CH₃⁸⁺ as two crossed pairs: a two-sided bound from Temple's inequality, with the next level bounded by Sturmians

An electron moves around these fixed nuclei, with positions (x, y, z) in bohr:
  1: charge 6 at (0.004, 0, 0.004)
  2: charge 1 at (−0.196, 0.2, −0.476)
  3: charge 1 at (−0.196, −0.2, −0.476)
  4: charge 1 at (−0.396, 0, 0.004)
E is the ground-state energy. In atomic units, without the constant repulsion between the nuclei, H = −∇²/2 + V, where V is the sum over the nuclei of −(charge)/(distance from the nucleus). Write Δ for ∇².
A variational calculation with many Gaussians gives E ≈ −24.141 (computed). It guides the search, but the proof does not rely on it. The task is to bound E from both sides, without a basis set. Proved bounds are rounded outwards at each step, and the window comes from the printed bounds.

Let E₁ be the next level among states that are even in y, as the lowest one is. On these states (H − E)(H − E₁) ≥ 0, as no level lies between. For a trial state with mean ⟨H⟩ < E₁ and variance σ² = ⟨H²⟩ − ⟨H⟩², that gives
  ⟨H⟩ − σ²/(E₁ − ⟨H⟩) ≤ E ≤ ⟨H⟩ (Temple's inequality).
E₁ may be replaced by a proved lower bound that is still above ⟨H⟩, but not by a variational estimate, which is too high. So first bound E₁ from below.

Let T = (k² − ∇²)/2. By the Birman–Schwinger principle, H has as many levels below −k²/2 as −kT⁻¹V has eigenvalues above k. For one nucleus of charge Z, that operator's eigenvalues are Z/n, and its eigenfunctions are the Sturmians of shell n, which are hydrogen-like orbitals that all have the exponent k. Keep the shells n ≤ N on each nucleus, and raise its other eigenvalues to Z/(N + 1). In the inner product ⟨f|T|g⟩, that gives
  −kT⁻¹V ≤ C + F,
where the number C is the sum of Z/(N + 1) over the nuclei, and F is the sum of Z(1/n − 1/(N + 1)) times the projection on each shell that is kept. F has finite rank, so its eigenvalues are those of a small matrix of the Sturmians' overlaps. These are polynomials times exponentials, such as (1 + kR) exp(−kR) for two 1s Sturmians a distance R apart. If C plus F's second largest eigenvalue on these states is at most k, then E₁ ≥ −k²/2. Each step tries one more shell on each group of nuclei, up to N = 3, and keeps the best if it gains enough. Here are the smallest such k, rounded up, as shells are added, where N is listed for the groups of nuclei {1}, {2, 3} and {4}:
  N | size of the matrix | C | k | F's two largest eigenvalues | −k²/2, rounded down
  1, 1, 1 | 3 | 4.500 | 5.16 | 3.153, 0.657 | −13.4
  2, 1, 1 | 6 | 3.500 | 4.96 | 4.170, 1.449 | −12.4 (kept)
  1, 2, 1 | 7 | 4.167 | 5.07 | 3.301, 0.896 | −12.9
  1, 1, 2 | 6 | 4.333 | 5.06 | 3.271, 0.722 | −12.9
  3, 1, 1 | 12 | 3.000 | 4.94 | 4.672, 1.938 | −12.3
  2, 2, 1 | 10 | 3.167 | 4.81 | 4.342, 1.637 | −11.6 (kept)
  2, 1, 2 | 9 | 3.333 | 4.87 | 4.293, 1.534 | −11.9
One more step, not shown, raises the bound by less than 5% of its distance from the computed E, so it is not kept. At k = 4.81, the condition was verified in interval arithmetic, which proves E₁ ≥ −11.6.

Terms that are alike share a coefficient, and are written as sums:
  Σ is over all the nuclei
  Σ_A is over nucleus 1
  Σ_K is over the pair (1, 4), 0.40 apart
  Σ_L is over the pair (2, 3), 0.40 apart
  Σ_M is over the pairs (1, 2) and (1, 3), 0.56 apart
  Σ_N is over the pairs (2, 4) and (3, 4), 0.56 apart
  Σ_U is over the triples (1, 2, 4) and (1, 3, 4)
Inside a sum, a, b and d are the electron's distances from the first, second and third nucleus. So |∇a| = 1 and Δa = 2/a, and c = ∇a·∇b is the cosine of the angle between the directions to the two nuclei. Also r² = x² + y² + z².

Now take ψ = P, with P a combination of Slater-like functions, so that Hψ = VP − ΔP/2. The variance is the mean square of Hψ/ψ − ⟨H⟩, the deviation of the local energy. The tables of regions show where that is large, but do not steer the search. Each round scans a fixed list of functions, with exponents and constants sized from the variational calculation, skipping any that are nearly combinations of those in use. Of the candidates that do not raise ⟨H⟩ too far, it keeps the one that gives the least σ². The others shown are sampled afterwards, favouring a low σ² or ⟨H⟩ but leaving out near-ties with the one kept. These rounds are only computed, and the last state is then treated rigorously.

Using the computed E, draw an exponent at random near 0.9√(−2E), and round it. Start with equal orbitals on all the nuclei, P = Σ(exp(−6.7a)).
Then ⟨H⟩ ≈ −14.40 and σ² ≈ 680. Temple's correction is about 680/2.8 ≈ 240.

Round 1. The variance comes from these regions:
  region | probability | share of σ² | mean deviation there
  within 0.1 of nucleus 1 | 3% | 1% | −17
  within 0.1 of nucleus 2 or 3 | 6% | 56% | 60
  within 0.1 of nucleus 4 | 3% | 27% | 50
  in between | 86% | 16% | −5
  over 0.5 from every nucleus | 2% | under 0.5% | −9
Some of the candidates have these Laplacians:
  f = Σ_M(exp(−5.36a − 1.34b)), Δf = Σ_M((−10.72/a − 2.68/b + 1.7956(17 + 8c)) exp(−5.36a − 1.34b)).
  f = Σ_A(a² exp(−6.7a)), Δf = Σ_A((6 − 40.2a + 44.89a²) exp(−6.7a)).
  f = Σ_A(exp(−6.7a)), Δf = Σ_A((44.89 − 13.4/a) exp(−6.7a)).
  f = Σ_N((a − b) exp(−6.7a)), Δf = Σ_N((2/a − 13.4(a − b)/a − 2/b + 13.4(c − 1) + 44.89(a − b)) exp(−6.7a)).
  f = Σ_L(exp(−3.35a − 3.35b)/(a + b)), Δf = Σ_L((−6.7/(a(a + b)) − 6.7/(b(a + b)) + 22.445(1 + c)/(a + b) − 2/(a(a + b)²) − 2/(b(a + b)²) + 13.4(1 + c)/(a + b)² + 4(1 + c)/(a + b)³) exp(−3.35a − 3.35b)).
With the coefficients that minimize σ² for each of the 90 candidates, the results include:
  function | its coefficient | ⟨H⟩ | σ²
  Σ_U(abd exp(−2.3a − 2.3b − 2.3d)) | 120 | −14.52 | 73.5
  Σ_M(exp(−5.36a − 1.34b)) | 54 | −23.69 | 19.3
  Σ_A(a² exp(−6.7a)) | 230 | −15.00 | 117
  Σ_U(exp(−2.3a − 2.3b − 2.3d)) | 78 | −18.19 | 141
  Σ_A(exp(−6.7a)) | 49 | −23.90 | 22.0
  Σ_N((a − b) exp(−6.7a)) | 1.3 | −17.89 | 354
  Σ_L(exp(−3.35a − 3.35b)/(a + b)) | −0.45 | −15.72 | 656
Keep Σ_M(exp(−5.36a − 1.34b)). Rounded, P = Σ(exp(−6.7a)) + 50 Σ_M(exp(−5.36a − 1.34b)).
Then ⟨H⟩ ≈ −23.7 and σ² ≈ 19. Temple's correction is about 19/12 ≈ 1.6.

Round 2. The variance comes from these regions:
  region | probability | share of σ² | mean deviation there
  within 0.1 of nucleus 1 | 10% | 50% | −6
  within 0.1 of nucleus 2 or 3 | under 0.5% | 4% | 11
  over 0.5 from every nucleus | 3% | under 0.5% | −0.2
  elsewhere | 87% | 46% | 0.6
Some of the candidates have these Laplacians:
  f = Σ_M((a² − b²) exp(−20a)), Δf = Σ_M((−120a + 40b²/a + 400a² − 400b² + 80bc) exp(−20a)).
  f = Σ_M(exp(−10a − 10b)), Δf = Σ_M((−20/a − 20/b + 200 + 200c) exp(−10a − 10b)).
  f = Σ_N(exp(−3.35a − 3.35b)), Δf = Σ_N((−6.7/a − 6.7/b + 22.445(1 + c)) exp(−3.35a − 3.35b)).
  f = Σ_M(exp(−6.7a)/(0.5 + b)), Δf = Σ_M((−13.4/(a(0.5 + b)) + 44.89/(0.5 + b) − 2/(b(0.5 + b)²) + 13.4c/(0.5 + b)² + 2/(0.5 + b)³) exp(−6.7a)).
With the coefficients that minimize σ² for each of the 89 candidates, the results include:
  function | its coefficient | ⟨H⟩ | σ²
  Σ_M((a² − b²) exp(−20a)) | −6.7 | −23.73 | 12.1
  Σ_M(exp(−10a − 10b)) | −110 | −23.74 | 18.3
  Σ_N(exp(−3.35a − 3.35b)) | −3.1 | −23.75 | 18.7
  Σ_A(exp(−6.7a)) | 46 | −24.07 | 2.70
  Σ_M(exp(−6.7a)/(0.5 + b)) | 18 | −23.88 | 9.29
Keep Σ_A(exp(−6.7a)). Rounded, P = Σ(exp(−6.7a)) + 40 Σ_M(exp(−5.36a − 1.34b)) + 50 Σ_A(exp(−6.7a)).
Then ⟨H⟩ ≈ −24.07 and σ² ≈ 2.7. Temple's correction is about 2.7/12 ≈ 0.23.

Round 3. The variance comes from these regions:
  region | probability | share of σ² | mean deviation there
  within 0.1 of nucleus 1 | 13% | 25% | 1.3
  within 0.1 of nucleus 2 or 3 | under 0.5% | 5% | 6
  within 0.1 of nucleus 4 | under 0.5% | 7% | −7
  in between | 85% | 63% | −0.2
  over 0.5 from every nucleus | 2% | under 0.5% | −0.31
Some of the candidates have these Laplacians:
  f = z exp(−6.7√(0.05 + r²))/(0.05 + r²), Δf = (−33.5z/((0.05 + r²)√(0.05 + r²)) − 10z/(0.05 + r²)² + 44.89r²z/(0.05 + r²)² + 33.5r²z/((0.05 + r²)²√(0.05 + r²)) + 8r²z/(0.05 + r²)³) exp(−6.7√(0.05 + r²)).
  f = Σ_M(exp(−6.7a − 3.35b)), Δf = Σ_M((−13.4/a − 6.7/b + 11.2225(5 + 4c)) exp(−6.7a − 3.35b)).
  f = Σ_A(exp(−6.7a)/(0.2 + a)), Δf = Σ_A((−13.4/(a(0.2 + a)) + 44.89/(0.2 + a) − 2/(a(0.2 + a)²) + 13.4/(0.2 + a)² + 2/(0.2 + a)³) exp(−6.7a)).
  f = Σ_L(exp(−5.36a − 1.34b) + exp(−1.34a − 5.36b)), Δf = Σ_L((−10.72/a − 2.68/b + 1.7956(17 + 8c)) exp(−5.36a − 1.34b) + (−2.68/a − 10.72/b + 1.7956(17 + 8c)) exp(−1.34a − 5.36b)).
  f = Σ_K(exp(−3.35a − 3.35b)), Δf = Σ_K((−6.7/a − 6.7/b + 22.445(1 + c)) exp(−3.35a − 3.35b)).
With the coefficients that minimize σ² for each of the 88 candidates, the results include:
  function | its coefficient | ⟨H⟩ | σ²
  z exp(−6.7√(0.05 + r²))/(0.05 + r²) | 5.7 | −24.106 | 1.37
  Σ_M(exp(−6.7a − 3.35b)) | −33 | −24.110 | 0.888
  Σ_A(exp(−6.7a)/(0.2 + a)) | −1.2 | −24.094 | 1.81
  Σ_L(exp(−5.36a − 1.34b) + exp(−1.34a − 5.36b)) | −1.2 | −24.083 | 2.43
  Σ_K(exp(−3.35a − 3.35b)) | 47 | −24.121 | 1.05
Keep Σ_M(exp(−6.7a − 3.35b)). Rounded, P = Σ(exp(−6.7a)) + 40 Σ_M(exp(−5.36a − 1.34b)) + 47 Σ_A(exp(−6.7a)) − 30 Σ_M(exp(−6.7a − 3.35b)).
Then ⟨H⟩ ≈ −24.110 and σ² ≈ 0.91. Temple's correction is about 0.91/13 ≈ 0.070.

Round 4. The variance comes from these regions:
  region | probability | share of σ² | mean deviation there
  within 0.1 of nucleus 1 | 12% | 4% | 0.3
  within 0.1 of nucleus 2 or 3 | under 0.5% | 8% | 4
  within 0.1 of nucleus 4 | under 0.5% | 13% | −6
  in between | 85% | 74% | within ±0.05
  over 0.5 from every nucleus | 3% | 1% | 0.3
Some of the candidates have these Laplacians:
  f = Σ_K(exp(−5.36a − 1.34b)), Δf = Σ_K((−10.72/a − 2.68/b + 1.7956(17 + 8c)) exp(−5.36a − 1.34b)).
  f = Σ_K(exp(−3.35a − 3.35b)/(a + b)), Δf = Σ_K((−6.7/(a(a + b)) − 6.7/(b(a + b)) + 22.445(1 + c)/(a + b) − 2/(a(a + b)²) − 2/(b(a + b)²) + 13.4(1 + c)/(a + b)² + 4(1 + c)/(a + b)³) exp(−3.35a − 3.35b)).
  f = z exp(−10√(0.05 + r²)), Δf = (100r²z/(0.05 + r²) + 10r²z/((0.05 + r²)√(0.05 + r²)) − 50z/√(0.05 + r²)) exp(−10√(0.05 + r²)).
  f = Σ_L(b² exp(−6.7a) + a² exp(−6.7b)), Δf = Σ_L((6 − 13.4b²/a + 44.89b² − 26.8bc) exp(−6.7a) + (6 − 13.4a²/b + 44.89a² − 26.8ac) exp(−6.7b)).
With the coefficients that minimize σ² for each of the 86 candidates, the results include:
  function | its coefficient | ⟨H⟩ | σ²
  Σ_K(exp(−5.36a − 1.34b)) | 24 | −24.1370 | 0.230
  Σ_K(exp(−3.35a − 3.35b)/(a + b)) | 3.1 | −24.1255 | 0.426
  z exp(−10√(0.05 + r²)) | 78 | −24.1170 | 0.750
  Σ_L(b² exp(−6.7a) + a² exp(−6.7b)) | −2.7 | −24.1145 | 0.752
  Σ_U(exp(−2.3a − 2.3b − 2.3d)) | 20 | −24.1264 | 0.414
  Σ_K(exp(−3.35a − 3.35b)) | 18 | −24.1364 | 0.188
Keep Σ_K(exp(−3.35a − 3.35b)). Rounded, P = Σ(exp(−6.7a)) + 70 Σ_M(exp(−5.36a − 1.34b)) + 95 Σ_A(exp(−6.7a)) − 50 Σ_M(exp(−6.7a − 3.35b)) + 18 Σ_K(exp(−3.35a − 3.35b)).
Then ⟨H⟩ ≈ −24.136 and σ² ≈ 0.19. Temple's correction is about 0.19/13 ≈ 0.015.
One more round finds a smaller σ², but it is below the search's preset floor on σ², so that state is not kept, and the search stops.

For the last state kept, integration with interval arithmetic on boxes, with separate bounds at the nuclei and far away, gives −24.1374 ≤ ⟨H⟩ ≤ −24.1348 and σ² ≤ 0.193. Temple's correction is at most 0.193/12.5 ≤ 0.0155, which proves −24.1529 ≤ E ≤ −24.1348, a window of 0.018.